Raising a lower bound one Pauli string at a time: the out-of-plane π electrons of ortho-benzyne with its C5–H9 bond stretched to 1.20 Å

ortho-benzyne (C₆H₄, SMILES C1=CC#CC=C1, with its heavy atoms numbered from the left), with its C5–H9 bond stretched from 1.08 to 1.20 Å. Bond lengths in Å: C1–C2, C5–C6 1.41; C2–C3, C4–C5 1.36; C3–C4 1.27; C1–C6 1.39. We keep 6 electrons in 6 delocalized RHF/6-31G orbitals, named by their main parts, and freeze the other 34. Filled in the mean field: 1 = p(C1) + p(C2) + p(C3) + p(C4) + p(C5) + p(C6), 2 = p(C1) + p(C2) + p(C3) − p(C4) − p(C5) − p(C6), 3 = p(C1) − p(C3) − p(C4) + p(C6). Empty: 4 = p(C1) − p(C2) + p(C3) + p(C4) − p(C5) + p(C6), 5 = p(C1) − p(C3) + p(C4) − p(C6), 6 = p(C1) − p(C2) + p(C3) − p(C4) + p(C5) − p(C6).

We keep only the states in which each of the orbital pairs (1, 6), (2, 4) and (3, 5) holds one up and one down electron. Each electron is then a qubit, which is 0 in the first orbital of its pair and 1 in the second. Qubits 1, 2 and 3 are the pairs' up electrons, and 4, 5 and 6 their down electrons. Leaving out states can only raise the energy, so a lower bound for these qubits is not one for the whole active space. In Pauli strings, with rounded coefficients in millihartree and without its constant or any very small terms, H is defined as the average of this sum and its image under the exchange of qubits 1 ↔ 4, 2 ↔ 5 and 3 ↔ 6:
−633 Z1 − 274 Z2 − 304 Z3 − 72 X1X2 − 46 Y1Y2 − 45 Z1Z2 − 64 X1X3 − 45 Y1Y3 − 45 Z1Z3 + 38 X1X4 + 5 Z1Z4 + 65 X1X5 + 5 Z1Z5 + 71 X1X6 + 3 Z1Z6 − 93 X2X3 + 21 Y2Y3 + 22 Z2Z3 + 87 X2X5 + 3 Z2Z5 − 30 X2X6 + 83 X3X6 + 4 Z3Z6

E₀ is the lowest eigenvalue of this H. Its energy is linear in the moments, the expectation values of Pauli strings. As H is real, we can take the state to be real, so that strings with an odd number of Y's have moment zero. We also average the state over the exchange, so that a string and its image have the same moment. Minimizing ⟨H⟩ over all values of the moments that meet a chosen set of necessary conditions is a semidefinite program, and gives a lower bound (the moment or sum-of-squares hierarchy, or bootstrap).

The conditions that we impose are:
- Box bounds: every moment is within ±1.
- The square O†O has ⟨O†O⟩ ≥ 0 for every real combination O of the operators in a chosen basis, so that their moment matrix ⟨A†B⟩ is positive semidefinite. The basis can hold 1 and any string on one or two qubits, times i if it has an odd number of Y's. Products follow from X² = Y² = Z² = 1, XY = iZ, YZ = iX and ZX = iY. A moment enters the program when it first appears in H or in a condition, so a larger basis can bring new unknowns. So we test a candidate on the known part of its matrix, leaving out the operators whose products with it are new moments.

This H is small enough to diagonalize, so we do that first. To make a trial state, we take the main kets of the exact lowest state, and optimize and round their amplitudes. This trial state, which we don't normalize, gives an upper bound. Its kets give the qubits in order, with Z = 1 on 0 and Z = −1 on 1.
ψ = 500|000000⟩ − 78|010010⟩ − 68|001001⟩ + 49|011000⟩ + 49|000011⟩ − 27|010100⟩ − 27|001100⟩ − 27|100010⟩ − 27|100001⟩ − 19|100100⟩ + 18|110000⟩ + 18|000110⟩ + 16|101000⟩ − 16|001010⟩ − 16|010001⟩ + 16|000101⟩ + 14|011011⟩ + 5|011110⟩ + 5|011101⟩ + 5|110011⟩ + 5|101011⟩ − 4|111010⟩ + 4|110110⟩ − 4|111001⟩ + 4|101101⟩ − 4|010111⟩ − 4|001111⟩ − 3|111100⟩ − 3|100111⟩
Its energy is U ≈ −1304.485, and its correlation energy, counted from its first ket, is 45. By the gap we mean U minus the lower bound, and by a gain or loss a rise or fall of the lower bound. We also use E₀ to judge our progress and decide when to stop.

We start with these operators in the basis:
Basis: 1, X1, iY1, Z1, X2, iY2, Z2, X3, iY3, Z3, X4, iY4, Z4, X5, iY5, Z5, X6, iY6, Z6, X1X4, iX1Y4, X1Z4, iY1X4, Y1Y4, iY1Z4, Z1X4, iZ1Y4, Z1Z4, X2X5, iX2Y5, X2Z5, iY2X5, Y2Y5, iY2Z5, Z2X5, iZ2Y5, Z2Z5, X3X6, iX3Y6, X3Z6, iY3X6, Y3Y6, iY3Z6, Z3X6, iZ3Y6, Z3Z6
The bound is then −1307.76.

At each step we look for single operators or small groups that would rule out the current minimizer, and shortlist them, mainly by cheap estimates that use ψ. We try each candidate by solving again, and keep the one that raises the bound most per operator. Those that we show or work through are picked afterwards: the winner, and a sample that favours large gains and violations. Choices are made before rounding, and ties or very near ties are broken arbitrarily. Gains, losses and computed bounds follow from the rounded gaps, so a very small gain or loss shows as zero. Moments, matrix entries, weights and other diagnostics are each rounded from unrounded values, so they can disagree in the last digits, or show as zero when small. Numbers are computed in floating point unless they are called proved. Proved bounds are rounded outwards, and the windows between them come from the printed numbers, as do percentages. By the minimizer we mean the optimal moments, taken near their analytic centre if they aren't unique.

The dual solution is a certificate: it writes ⟨H⟩ as the bound plus nonnegative terms, such as weighted squares. A term's slack is its value in ψ, so the slacks add up to the gap and show where the bound, or ψ, falls short. In a tight certificate, an operator's square can therefore have a large weight only if the operator nearly annihilates ψ. A certificate's split into squares isn't unique, so squares that we quote in different places can come from different splits.

Step 1. The gap is 3.27. We try 30 candidates, and show 10.
Terms with most slack, taking at most one from each block: the square of Z1 − Z4 − 0.82 iX1Y4 + 0.82 iY1X4 + … with weight 14 has 1.4.
The minimizer has ⟨Z2Z3Z5Z6⟩ = 0.84 (0.97 in ψ), ⟨X2X3Z6⟩ = 0.22, ⟨Y2Y3Z5⟩ = −0.20, ⟨Z1Z2Z4Z5⟩ = 0.956 and ⟨Z1Z3Z4Z6⟩ = 0.961. For O = Z1Z4 − 0.6 Z3Z6 − 0.5 Z2Z5 + 0.2 iX2Y3,
⟨O†O⟩ = 1.65 − 1.2⟨Z1Z3Z4Z6⟩ − ⟨Z1Z2Z4Z5⟩ + 0.6⟨Z2Z3Z5Z6⟩ − 0.24⟨X2X3Z6⟩ + 0.2⟨Y2Y3Z5⟩ = 1.650 − 1.153 − 0.956 + 0.504 − 0.053 − 0.040 = −0.048, against 0.074 in ψ.
Adding iX2Y3 would bring in 6 new moments. It gains 1.64.
Gains from other candidates: iY2X3 → 1.58; Y2Y3 → 0.12; iZ2Y3 → 0.38; iY2X6 → 0.37; iZ4Y6 and iZ5Y6 → 1.65; iX5Y6 → 1.64; X5Z6 → 0.43; iY5X6 → 1.58; Y5Y6 → 0.12.
We keep iX2Y3.

In tables, O combines the new operators, and perhaps some already in the basis, so that its square has a negative average at the minimizer.

Step 2. The gap is 1.629. We try 29 candidates, and show 6.
Terms with most slack: the square of Z1 − 0.91 Z2 − 0.89 Z3 − 0.54 iY2X5 + … with weight 25 has 0.96.
The off-diagonal moments that lower the minimizer's energy most, relative to ψ, are ⟨X1X5⟩ = −0.150 (−0.131 in ψ; coefficient 65 in ⟨H⟩, counting every term with this moment), ⟨X1X6⟩ = −0.146 (−0.129 in ψ; coefficient 71 in ⟨H⟩) and ⟨X2X3⟩ = 0.228 (0.214 in ψ; coefficient −93 in ⟨H⟩).
The minimizer has ⟨Z2Z3Z5Z6⟩ = 0.9967 (0.969 in ψ), ⟨Z1X3X4⟩ = −0.14, ⟨Y1Z3Y6⟩ = 0.107, ⟨Z1Z2Z4Z5⟩ = 0.962 and ⟨Z1Z3Z4Z6⟩ = 0.951. For O = Z2Z5 − 0.8 Z3Z6 − 0.2 Z1Z4 − 0.1 iY1X6,
⟨O†O⟩ = 1.69 − 1.6⟨Z2Z3Z5Z6⟩ − 0.4⟨Z1Z2Z4Z5⟩ + 0.32⟨Z1Z3Z4Z6⟩ − 0.16⟨Y1Z3Y6⟩ + 0.04⟨Z1X3X4⟩ = 1.6900 − 1.5947 − 0.3848 + 0.3043 − 0.0171 − 0.0056 = −0.0079, against 0.044 in ψ.
Adding iY1X6 would bring in 7 new moments. It gains 0.250.
Other candidates:
add | O | ⟨O†O⟩ | in ψ | gain
X1X5 | Z2 − 0.9 Z1 + 0.32 iY2X5 − 0.17 iX2Y3 + 0.12 X1X5 − 0.07 Y1Y4 | −0.0028 | 0.025 | 0.177
X2X4 | Z2 − 0.5 Z1 + 0.3 iY2X5 − 0.17 iX2Y3 − 0.1 X2X4 − 0.46 | −0.0043 | 0.011 | 0.496
iX3Y4 | Z2Z5 − 0.8 Z3Z6 − 0.6 Z1Z4 + 0.4 Z1 − 0.2 iX3Y4 | −0.018 | 0.043 | 0.477
Y3Y4 | Z3 − 0.9 Z1 − 0.9 Z6 + 0.85 Z3Z6 − 0.4 iX2Y3 + 0.2 Y3Y4 | −0.015 | 0.042 | 0.338
X4Z5, iY4Z5 | X4Z5 + 0.9 iY4Z5 + 0.8 Z1X4 + 0.8 iZ1Y4 + 0.5 X2Z5 + 0.3 iY2 | −0.023 | 0.029 | 0.451
We keep X2X4.

Step 3. The gap is 1.133. We try 30 candidates, and show 7.
Terms with most slack: the square of Z3 − 0.8 Z1 + 0.63 Z2 − 0.45 + … with weight 31 has 0.66.
Off the diagonal, the energy is lowered most by ⟨X1X6⟩ = −0.144 (−0.129 in ψ; coefficient 71 in ⟨H⟩), ⟨X2X3⟩ = 0.225 (0.214 in ψ; coefficient −93 in ⟨H⟩), ⟨X1X2⟩ = 0.110 (0.101 in ψ; coefficient −72 in ⟨H⟩) and ⟨X1X5⟩ = −0.140 (−0.131 in ψ; coefficient 65 in ⟨H⟩).
The minimizer has ⟨X1Y3X5Y6⟩ = 0.028 (−0.03 in ψ; coefficient 0 in ⟨H⟩), ⟨X1X3X5X6⟩ = 0.082 (0.049 in ψ; coefficient 0 in ⟨H⟩), ⟨Z1⟩ = 0.979 and ⟨Z3Z6⟩ = 0.939. For O = X2X4 + iX2Y4 − 0.7 X3X6 − 0.7 Y3Y6,
⟨O†O⟩ = 2.98 − 2⟨Z1⟩ − 1.4⟨X1X3X5X6⟩ − 1.4⟨X1Y3X5Y6⟩ − 0.98⟨Z3Z6⟩ = 2.980 − 1.958 − 0.115 − 0.039 − 0.920 = −0.052, against 0.057 in ψ.
Adding iX2Y4 would bring in 5 new moments. It gains 0.116.
Other candidates:
add | O | ⟨O†O⟩ | in ψ | gain
X1X5, iY1X5 | X1X5 + iY1X5 − 0.7 Y3Y6 + 0.6 Z1Z4 − 0.6 X3X6 − 0.5 Z3 | −0.12 | 0.074 | 0.286
iY1X6 | Z2Z5 − 0.8 Z3Z6 − 0.65 Z1Z4 + 0.47 Z4 − 0.2 iY1X6 | −0.010 | 0.042 | 0.333
X2Z6 | X4 + iY4 + 0.6 X2 − 0.5 X2Z6 + 0.1 X3Z6 | −0.023 | 0.036 | 0.055
X3X4 | Z1 − Z3 + 0.9 Z6 − 0.9 Z3Z6 + 0.4 iX2Y3 + 0.2 X3X4 | −0.016 | 0.044 | 0.427
iX3Y4 | Z3Z6 − 0.9 Z2 + 0.8 Z4 − 0.8 Z5 − 0.6 Y2Y5 + 0.2 iX3Y4 | −0.026 | 0.062 | 0.446
Y3Y4 | Z3 − 0.91 Z6 − 0.9 Z1 + 0.88 Z3Z6 − 0.4 iX2Y3 + 0.2 Y3Y4 | −0.013 | 0.043 | 0.348
We keep iX3Y4.

Step 4. The gap is 0.687. We try 32 candidates, and show 8.
Terms with most slack: the square of Z2 + 0.79 Z3 + 0.55 iY2X5 − 1.1 + … with weight 56 has 0.22.
The minimizer has ⟨X1Y3X5Y6⟩ = 0.038 (−0.03 in ψ; coefficient 0 in ⟨H⟩), ⟨X1X3X5X6⟩ = 0.098 (0.05 in ψ; coefficient 0 in ⟨H⟩), ⟨Z1⟩ = 0.980 and ⟨Z3Z6⟩ = 0.94. For O = X2X4 + 0.9 iX2Y4 − 0.8 X3X6 − 0.7 Y3Y6,
⟨O†O⟩ = 2.94 − 1.8⟨Z1⟩ − 1.6⟨X1X3X5X6⟩ − 1.4⟨X1Y3X5Y6⟩ − 1.12⟨Z3Z6⟩ = 2.940 − 1.764 − 0.157 − 0.053 − 1.053 = −0.087, against 0.071 in ψ.
Adding iX2Y4 would bring in 5 new moments. It gains 0.071.
Other candidates:
add | O | ⟨O†O⟩ | in ψ | gain
X1X5 | (no short one found with round coefficients and a sizeable violation) | – | – | 0.126
Z1X5 | Z1X5 + 0.8 iY5 − 0.8 X6 − 0.6 iY6 − 0.3 iY2Z5 | −0.044 | 0.049 | 0.076
X2X3 | Z4 − 0.8 Z2 − 0.8 X2X3 − 0.6 iX2Y3 − 0.3 Y2Y5 | −0.044 | 0.049 | 0.050
iX2Y6 | X1X4 + Y1Y4 − X3X6 − Y3Y6 − 0.2 iX2Y6 + 0.1 iX2Y3 | −0.031 | 0.064 | 0.112
X3Z4 | X2 + 0.8 iY2 − 0.8 X3Z4 − 0.6 iY3Z6 − 0.2 iZ2Y5 | −0.046 | 0.050 | 0.103
iX3Y5 | X1X4 + Y1Y4 − 0.9 X3X6 − 0.9 Y3Y6 − 0.2 iX3Y5 + 0.07 iX2Y3 | −0.012 | 0.072 | 0.115
iY3X5 | X1X4 + Y1Y4 − 0.9 X3X6 − 0.9 Y3Y6 − 0.2 iY3X5 | −0.014 | 0.070 | 0.114
We keep X1X5.

Step 5. The gap is 0.561. We try 30 candidates, and show 7.
The minimizer has ⟨X1Y3X5Y6⟩ = 0.06 (−0.03 in ψ; coefficient 0 in ⟨H⟩), ⟨X1X3X5X6⟩ = 0.11 (0.05 in ψ; coefficient 0 in ⟨H⟩), ⟨Z1⟩ = 0.98 and ⟨Z3Z6⟩ = 0.94. For O = X2X4 + 0.9 iX2Y4 − 0.8 X3X6 − 0.8 Y3Y6,
⟨O†O⟩ = 3.09 − 1.8⟨Z1⟩ − 1.6⟨X1X3X5X6⟩ − 1.6⟨X1Y3X5Y6⟩ − 1.28⟨Z3Z6⟩ = 3.090 − 1.764 − 0.176 − 0.096 − 1.203 = −0.149, against 0.075 in ψ.
Adding iX2Y4 would bring in 5 new moments. It gains 0.126.
Gains from other candidates: iZ1Y3 → 0.061; iY1X5 → 0.075; iZ1Y6 → 0.054; iZ1Y6 and iZ4Y6 → 0.088; X2Z6 → 0.107; Z3X5 → 0.107.
We keep iX2Y4. To see why iX2Y4 and X2X4 go together, note that iX2Y4|000000⟩ = −X2X4|000000⟩. So this ket of ψ is annihilated by iX2Y4 + X2X4. Its square averages to 0.037 in ψ, against 1.0 for iX2Y4 alone. The new certificate has iX2Y4 in the square of Z2 + 0.62 iY2X5 − 0.46 X2X4 − 0.4 iX2Y4 + …, with weight 27.

Step 6. The gap is 0.435. We try 30 candidates, and show 5.
Terms with most slack: the square of iY1 − iY4 + 0.95 X1 − 0.95 X4 + … with weight 37 has 0.13.
add | O | ⟨O†O⟩ | in ψ | gain
X2Z3 | X5 + 0.8 iY5 − 0.75 X6 − 0.3 iY6 − 0.3 iZ3Y6 + 0.25 X2Z3 | −0.0038 | 0.0056 | 0.093
X2X6 | X2X5 − 0.8 iX3Y6 + 0.8 Y3Y6 + 0.6 iX2Y5 + 0.4 Y2Y5 − 0.4 X2X6 | −0.040 | 0.030 | 0.043
iX2Y6 | X3X6 + Y3Y6 + 0.9 Y2Y5 + 0.87 X2X5 + 0.4 iX2Y6 − 0.2 iX2Y3 | −0.014 | 0.18 | 0.096
X3Z5 | X6 + 0.9 iY6 − 0.5 X5 − 0.3 iZ2Y5 + 0.25 X3Z5 − 0.05 iY1 | −0.0039 | 0.0033 | 0.044
iY3X5 | X2X5 − iY3X6 + Y3Y6 + 0.7 iY2X5 + 0.4 iY3X5 + 0.35 Y2Y5 | −0.030 | 0.056 | 0.099
We keep iY3X5.

Step 7. The gap is 0.336. We try 29 candidates, and show 2.
add | O | ⟨O†O⟩ | in ψ | gain
X2Z6 | X5 + 0.87 iY5 − 0.53 X6 − 0.33 iZ3Y6 + 0.27 X2Z6 − 0.04 iY1Z4 | −0.0016 | 0.0031 | 0.040
iX3Y5 | (no short one found with round coefficients and a sizeable violation) | – | – | 0.074
We keep iX3Y5. Note that iX3Y5|000000⟩ = iY3X5|000000⟩. So this ket of ψ is annihilated by iX3Y5 − iY3X5. Its square averages to 0.26 in ψ, against 1.0 for iX3Y5 alone. The new certificate has iX3Y5 in the square of iY3X6 + 0.98 Z3 − 0.47 iY3X5 + 0.43 iX3Y5 − 1.18 + …, with weight 14.

Step 8. The gap is 0.262. We try 29 candidates, and show 1.
Terms with most slack: the square of iY1 − iY4 + 0.95 X1 − 0.95 X4 + … with weight 36 has 0.13.
add | O | ⟨O†O⟩ | in ψ | gain
iZ1Y6 | (no short one found with round coefficients and a sizeable violation) | – | – | 0.032
We keep iZ1Y6.

Step 9. The gap is 0.230. We try 30 candidates, and show 1.
add | O | ⟨O†O⟩ | in ψ | gain
X3Z4 | (no short one found with round coefficients and a sizeable violation) | – | – | 0.027
We keep X3Z4. The new certificate has X3Z4 in the square of iY4 + 0.94 X4 − 0.37 X3 + 0.15 X3Z4 + …, with weight 120, and its cross terms with X3Z4 supply 37 of the coefficient 71 of ⟨X1X6⟩ in ⟨H⟩.

Step 10. The gap is 0.203. We try 30 candidates, and show 1.
add | O | ⟨O†O⟩ | in ψ | gain
iY5Z6 | (no short one found with round coefficients and a sizeable violation) | – | – | 0.017
We keep iY5Z6.

With 10 operators added, the bound is −1304.671 and the gap is 0.186. We stop here, because little is left to gain in this way.

Putting every allowed operator into the basis would leave a gap of 0.089.

The sum-of-squares certificate for the conditions that we chose, rounded to rational numbers and verified in exact arithmetic, proves E₀ ≥ −1304.672. These are some of its main squares:
weight | operator | slack
232 | iY4 + X4 − 0.22 X6 − 0.19 iY6 + … | 0.065
59 | Z3 − 0.46 Y3Y6 + 0.42 iY3X6 − 1.16 + … | 0.020
45 | X1 + 0.92 iY1 − 0.57 X2 − 0.48 iY2 + … | 0.009
26 | X5 + 0.96 iY5 − 0.43 iY2 − 0.34 X3 + … | 0.014
22 | X3 + 0.9 iY3 − 0.52 X6 − 0.38 X2 + … | 0.023
16 | iY2 + 0.93 X2 − 0.73 X6 − 0.53 iY6 + … | 0.013
Note that iY4|000000⟩ = −X4|000000⟩. So this ket of ψ is annihilated by iY4 + X4. Its square averages to 0.037 in ψ, against 1.0 for iY4 alone.
Note that Z3|000000⟩ = |000000⟩. So this ket of ψ is annihilated by Z3 − 1. Its square averages to 0.13 in ψ, against 1.0 for Z3 alone.
Note that X1|000000⟩ = −iY1|000000⟩. So this ket of ψ is annihilated by X1 + iY1. Its square averages to 0.037 in ψ, against 1.0 for X1 alone.

With the trial state, we have proved −1304.672 ≤ E₀ ≤ −1304.485, a window of 0.187, or 0.42% of ψ's correlation energy. Our earlier diagonalization gave E₀ ≈ −1304.574, so the lower bound is off by 0.098 and the upper by 0.089.